Bottom of the lowest band, from local energies, in a face-centred cubic lattice with space group Fd3̄m

A particle in the infinite continuum has H = −∇² + V, where

V = 1.5 C₁
C₁ = cos(3x + y + z) + cos(3x + y − z) + cos(3x − y + z) − cos(3x − y − z) + cyclic

Lengths are in units of a/2π and energies of (2πħ/a)²/2m, for a cube of side a. Reciprocal vectors G = (h, j, l) have integer entries that are all even or all odd, and |G|² = h² + j² + l². Bound the least energy E₀, which is measured from V's mean. “+ cyclic” adds the two images, under x → y → z → x, of all the terms before it in its sum.

Bounds are rounded outwards (lower ones down, upper ones up). Percentages come from the printed numbers.

Term by term V ≥ −(1.5×12) = −18, and subdividing the cell proves V ≥ v = −12.8. To improve on E₀ ≥ −12.8, write H = (∇ + ∇S)†·(∇ + ∇S) + ε, with S real and periodic. Here ε = V + ∇²S − |∇S|² is the local energy of exp(−S). The first term is nonnegative and annihilates exp(−S), so min ε ≤ E₀ ≤ max ε (Barta).

Build S from C₁. Each symmetrized wave C below has −∇²C = tC, so its coefficient in ∇Cᵢ·∇Cⱼ is that in CᵢCⱼ times (tᵢ + tⱼ − t)/2.

wave | t | size at most
C₁ | 11 | 12
C₂ = cos(2x + 2y) − cos(2x − 2y) + cyclic | 8 | 6
C₃ = cos 2x cos 2y cos 2z | 12 | 1
C₄ = cos 4x sin 2y sin 2z + cyclic | 24 | 3
C₅ = cos(4x + 4y) + cos(4x − 4y) + cyclic | 32 | 6
C₆ = sin 4x sin 4y cos 2z + cyclic | 36 | 3
C₇ = sin 6x sin 2y + sin 6x sin 2z + cyclic | 40 | 6
C₈ = cos 6x cos 2y cos 2z + cyclic | 44 | 3

C₁² = 6 − 3 C₂ + 12 C₃ − 8 C₄ + 2 C₅ − 4 C₆ − 2 C₇ + 2 C₈, so |∇C₁|² = 66 − 21 C₂ + 60 C₃ + 8 C₄ − 10 C₅ + 28 C₆ + 18 C₇ − 22 C₈

For S = s₁C₁, ε has mean −66 s₁², and its terms include C₁ times 1.5 − 11 s₁.

The coefficient 3/22 would make ∇²S cancel V. Tuned for a term-by-term estimate, S = 0.11 C₁ gives
ε = −0.7986 + 0.29 C₁ + 0.2541 C₂ − 0.726 C₃ − 0.0968 C₄ + 0.121 C₅ − 0.3388 C₆ − 0.2178 C₇ + 0.2662 C₈.
The waves add up to at most 9.869 in size, so E₀ ≥ −10.67.

Tuned for the true minimum, S = 0.1 C₁ gives
ε = −0.66 + 0.4 C₁ + 0.21 C₂ − 0.6 C₃ − 0.08 C₄ + 0.1 C₅ − 0.28 C₆ − 0.18 C₇ + 0.22 C₈.
Subdivision proves −4.02 ≤ ε ≤ 3.4 everywhere.

Since min ε is concave in S, it can be maximized numerically, and then proved by subdivision. The listed waves join S in order of their terms' sizes in the last ε above. The shortfall is measured from the upper end of −1.426 ≤ E₀ ≤ −1.425, which Ritz's method and a Schur complement give in 811 fully symmetric functions (the ground state is positive, so it has that symmetry).

waves in S | rounded coefficient of C₁ | E₀ ≥ | relative shortfall | time
C₁ | 0.10 | −4.01 | 181% | 0.3 s
+ C₂, C₇ | 0.10 | −2.84 | 99% | 1.1 s
+ C₃, C₆, C₈ | 0.10 | −2.56 | 80% | 0.97 s
+ C₄, C₅ | 0.13 | −2.07 | 45% | 0.96 s
+ 8 more from the previous row's ε | 0.12 | −1.74 | 22% | 1.2 s

Add one wave to C₁ and optimize again, for six of the seven others. C₂ with a rounded coefficient of 0.066 gives E₀ ≥ −3.30 (removing 27% of the shortfall), C₃ with −0.15 gives −3.29 (28%), C₆ with −0.014 gives −3.20 (31%), C₇ with −0.0086 gives −3.33 (26%) and C₈ with 0.013 gives −3.45 (22%). C₅ removes little or nothing.

Second-order perturbation theory gives −1.5²×6/11 ≈ −1.227, which is provably too high, by about 14% of |E₀|.